Bazley's bounds for two charged anyons with statistics parameter 3/4 in a trap

Two anyons in a plane gain the phase exp(iπα), α = 3/4, on exchange, and their wavefunction vanishes at contact. They have H = ½(p₁² + p₂² + r₁² + r₂²) + V in oscillator units, with V = 0.5/r at distance r. E is the second level with relative angular momentum −2 + α and an unexcited centre of mass.

Bounds are rounded outwards (lower ones down, upper ones up). Gaps and other percentages come from the printed numbers.

Write the state as f(r) times the free r^(5/4) exp(−r²/4). On f, H = 13/4 + K + V, and means ⟨…⟩ have the weight r^(7/2) exp(−r²/2). Here Krᵏ = k rᵏ − k(k + 5/2) rᵏ⁻², so Kr² = −9 + 2r². ⟨Krᵏ⟩ = 0 and ⟨r⟩ = μ = √2 Γ(11/4)/Γ(9/4) ≈ 2.007553 give ⟨r⁻¹⟩ = (2/7)μ, ⟨r²⟩ = 9/2, ⟨r³⟩ = (11/2)μ, ⟨r⁴⟩ = 117/4 and ⟨r⁵⟩ = (165/4)μ.

K has eigenfunctions f₀ = 1 and f₁ = 1 − (2/9)r², at 0 and 2, and ⟨f₁²⟩ = ⟨1 − (4/9)r² + (4/81)r⁴⟩ = 1 − 2 + 13/9 = 4/9. If P projects on the first n, Schwarz's inequality gives Bazley's V ≥ P(PV⁻¹P)⁻¹P. K plus this smaller operator is an n × n matrix with all other levels untouched, so its levels are lower bounds. V⁻¹ = r/0.5 needs
⟨f₀|r|f₀⟩ = ⟨r⟩ = μ
⟨f₀|r|f₁⟩ = ⟨r − (2/9)r³⟩ = μ − (11/9)μ = −(2/9)μ
⟨f₁|r|f₁⟩ = ⟨r − (4/9)r³ + (4/81)r⁵⟩ = μ − (22/9)μ + (55/27)μ = (16/27)μ.
Normalized, V⁻¹ ≈ [[4.015, −1.338], [−1.338, 5.353]], which is inverted before rounding.
For n = 2, inverting and adding K gives [[0.272, 0.068], [0.068, 2.204]], with second eigenvalue 1.238 + √(0.966² + 0.068²) ≈ 2.206 < 4, so E − 13/4 ≥ 2.206.

From above, ⟨1/r − (2/9)r⟩ = (2/7)μ − (2/9)μ = (4/63)μ and ⟨1/r − (4/9)r + (4/81)r³⟩ = (2/7)μ − (4/9)μ + (22/81)μ = (64/567)μ give the Ritz matrix [[0.287, 0.096], [0.096, 2.255]], with second eigenvalue 1.271 + √(0.984² + 0.096²) ≈ 2.260. Here are the bounds on E − 13/4, with gaps relative to V's shift of this level, about 0.252.
n | lower | upper | gap
2 | 2.206 | 2.260 | 21%
3 | 2.231 | 2.254 | 9.1%
4 | 2.240 | 2.253 | 5.2%
8 | 2.2484 | 2.2520 | 1.4%
16 | 2.25082 | 2.25181 | 0.39%
32 | 2.25150 | 2.25179 | 0.12%
The last step divides the gap by 0.39/0.12 ≈ 3.3 ≈ 2^1.7, and 97% of the rest is the lower bound's, measured from the middle of the final enclosure. Even functions miss the cusp f′(0)/f(0) = 1/7. Inner projections and Rayleigh–Ritz on 6 powers of r, odd ones included (20 ms), give 2.251781940 ≤ E − 13/4 ≤ 2.251782038. Altogether 5.501781940 ≤ E ≤ 5.501782038.